Three-spin clusters in a Heisenberg magnet on a graph of six sites and six bonds

Site i has spin sᵢ and spin vector Sᵢ (ħ = 1). Enclose the lowest eigenvalue E₀ of
  (a) H = 2S₁·S₂ + 2S₂·S₃ + 3S₃·S₄ + 3S₃·S₅ + 2S₄·S₆ + 2S₅·S₆, with all spins 1/2
  (b) H = 2S₁·S₂ + S₂·S₃ + S₃·S₄ + S₃·S₅ + S₄·S₆ + S₅·S₆, with all spins 1/2
  (c) H = 4S₁·S₂ + 3S₂·S₃ + 4S₃·S₄ − S₃·S₅ + 3S₄·S₆ − S₅·S₆, with all spins 1/2
  (d) H = 4S₁·S₂ + 3S₂·S₃ + 2S₃·S₄ + 2S₃·S₅ + 4S₄·S₆ + 4S₅·S₆, with all spins 1/2

Bounds are rounded outwards (lower ones down, upper ones up). Percentages come from the rounded numbers as printed.

(a) Giving each term its own lowest eigenvalue, E₀ ≥ −21/2. On the doublets of three spins ½, the swaps 2Sᵢ·Sⱼ + ½ act as reflections in mirrors 60° apart. So a cluster with couplings u, v, w has the levels −(u + v + w)/4 ± R/2, with R² = u² + v² + w² − uv − uw − vw, and a quartet at (u + v + w)/4. Split H into these parts:
  2S₁·S₂ + 2S₂·S₃ has R² = 4 + 4 − 4 = 4, minimum −2
  S₃·S₄ + S₃·S₅ has R² = 1 + 1 − 1 = 1, minimum −1
  2S₃·S₄ + 2S₄·S₆ has R² = 4, minimum −2
  2S₃·S₅ + 2S₅·S₆ has R² = 4, minimum −2
The shared terms add up: 1 + 2 = 3 for S₃·S₄, S₃·S₅. So E₀ ≥ −7.

For an upper bound, take 3a + 3b − c, where a = (1,2)(3,4)(5,6), b = (1,2)(3,5)(4,6), c = (1,4)(2,3)(5,6) are products of singlets (↑↓ − ↓↑)/√2. Between two of them, Sᵢ·Sⱼ is −3/4 or 3/4 times the overlap if their bonds link i to j in an odd or even number of steps, and otherwise 0. So
  ⟨a|H|a⟩ = (3/4)(−2 − 3 − 2) = −21/4
  ⟨a|b⟩ = 1/2, ⟨a|H|b⟩ = (3/8)(−2 − 3 − 3 − 2 − 2) = −9/2
  ⟨a|c⟩ = −1/2, ⟨a|H|c⟩ = (−3/8)(−2 − 2 − 3 − 2) = 27/8
  ⟨b|H|b⟩ = (3/4)(−2 − 3 − 2) = −21/4
  ⟨b|c⟩ = −1/4, ⟨b|H|c⟩ = (−3/16)(−2 − 2 − 3 − 3 − 2 − 2) = 21/8
  ⟨c|H|c⟩ = (3/4)(−2 − 2) = −3
and ⟨H⟩ = [9·(−21/4) + 18·(−9/2) − 6·(27/8) + 9·(−21/4) − 6·(21/8) − 3]/[9 + 18·(1/2) − 6·(−1/2) + 9 − 6·(−1/4) + 1] = −33/5 = −6.6.

Hence −7 ≤ E₀ ≤ −6.6, a gap of 6.1% of the trial energy's depth below the spectrum's mean (at 0). Numerically (uncertified) E₀ ≈ −6.6553, so the lower bound has 86% of the slack.

(b) Term by term, E₀ ≥ −21/4. Split H into these parts:
  2S₁·S₂ + S₂·S₃ has R² = 4 + 1 − 2 = 3, minimum −3/4 − √3/2
  S₃·S₄ + S₄·S₆ has R² = 1, minimum −1
  S₃·S₅ + S₅·S₆ has R² = 1, minimum −1
So E₀ ≥ −11/4 − √3/2 ≥ −3.6161.

For an upper bound, take the state with
  S₃ + S₆ (spin 1) and S₄ + S₅ (spin 1) coupled to spin 0, with scalar product −2
  the singlet S₁·S₂ = −3/4
In a group of sites at its largest spin p, Sᵢ acts as sᵢ/p times the group's spin, and an inner bond gives sᵢsⱼ. A bond between separate factors of the state gives ⟨Sᵢᶻ⟩⟨Sⱼᶻ⟩. This gives ⟨H⟩ = 2·(−3/4) − 1/2 − 1/2 − 1/2 − 1/2 = −7/2 = −3.5.

Hence −3.6161 ≤ E₀ ≤ −3.5, a gap of 3.3% of the trial energy's depth below the spectrum's mean (at 0). Numerically E₀ ≈ −3.5659, so the upper bound has 57% of the slack.

(c) Term by term, E₀ ≥ −11. Split H into these parts:
  −S₅·S₆ ≥ −1/4
  4S₁·S₂ + 3S₂·S₃ has R² = 16 + 9 − 12 = 13, minimum −7/4 − √13/2
  (1/4)S₃·S₄ − S₃·S₅ has R² = 1/16 + 1 + 1/4 = 21/16, minimum 3/16 − √21/8
  (15/4)S₃·S₄ + 3S₄·S₆ has R² = 225/16 + 9 − 45/4 = 189/16, minimum −27/16 − 3√21/8
Here 1/4 + 15/4 = 4 for S₃·S₄. So E₀ ≥ −7/2 − √13/2 − √21/2 ≥ −7.5941.

For an upper bound, take the state with
  S₃ + S₆ (spin 1) and S₄ coupled to spin 1/2 up, with scalar product −1 and ⟨S₃ᶻ⟩ = ⟨S₆ᶻ⟩ = 1/3, ⟨S₄ᶻ⟩ = −1/6
  the singlet S₁·S₂ = −3/4
  S₅ᶻ = 1/2
The moments follow from a rule: if spins p and q are coupled to total spin S with Sᶻ = S, the first has the mean z component [S(S+1) + p(p+1) − q(q+1)]/(2S + 2). This gives ⟨H⟩ = 4·(−3/4) + 4·(−1/2) − (1/3)·(1/2) + 3·(−1/2) − (1/2)·(1/3) = −41/6 ≤ −6.8333.

Hence −7.5941 ≤ E₀ ≤ −6.8333, a gap of 11% of the trial energy's depth below the spectrum's mean (at 0). Numerically E₀ ≈ −7.2331, so the upper bound has 53% of the slack.

(d) Term by term, E₀ ≥ −57/4. Split H into these parts:
  4S₁·S₂ + 3S₂·S₃ has R² = 13, minimum −7/4 − √13/2
  2S₃·S₄ + 2S₄·S₆ has R² = 4 + 4 − 4 = 4, minimum −2
  2S₃·S₅ + 2S₅·S₆ has R² = 4, minimum −2
  2S₄·S₆ + 2S₅·S₆ has R² = 4, minimum −2
Here 2 + 2 = 4 for S₄·S₆, S₅·S₆. So E₀ ≥ −31/4 − √13/2 ≥ −9.5528.

For an upper bound, take 3a + 3b − c, where a = (1,2)(3,4)(5,6), b = (1,2)(3,5)(4,6), c = (1,4)(2,3)(5,6). Between two of them, Sᵢ·Sⱼ is −3/4 or 3/4 times the overlap if their bonds link i to j in an odd or even number of steps, and otherwise 0. So
  ⟨a|H|a⟩ = (3/4)(−4 − 2 − 4) = −15/2
  ⟨a|b⟩ = 1/2, ⟨a|H|b⟩ = (3/8)(−4 − 2 − 2 − 4 − 4) = −6
  ⟨a|c⟩ = −1/2, ⟨a|H|c⟩ = (−3/8)(−4 − 3 − 2 − 4) = 39/8
  ⟨b|H|b⟩ = (3/4)(−4 − 2 − 4) = −15/2
  ⟨b|c⟩ = −1/4, ⟨b|H|c⟩ = (−3/16)(−4 − 3 − 2 − 2 − 4 − 4) = 57/16
  ⟨c|H|c⟩ = (3/4)(−3 − 4) = −21/4
and ⟨H⟩ = [9·(−15/2) + 18·(−6) − 6·(39/8) + 9·(−15/2) − 6·(57/16) − 21/4]/[9 + 18·(1/2) − 6·(−1/2) + 9 − 6·(−1/4) + 1] = −2391/260 ≤ −9.1961.

Hence −9.5528 ≤ E₀ ≤ −9.1961, a gap of 3.9% of the trial energy's depth below the spectrum's mean (at 0). Numerically E₀ ≈ −9.3124, so the lower bound has 67% of the slack.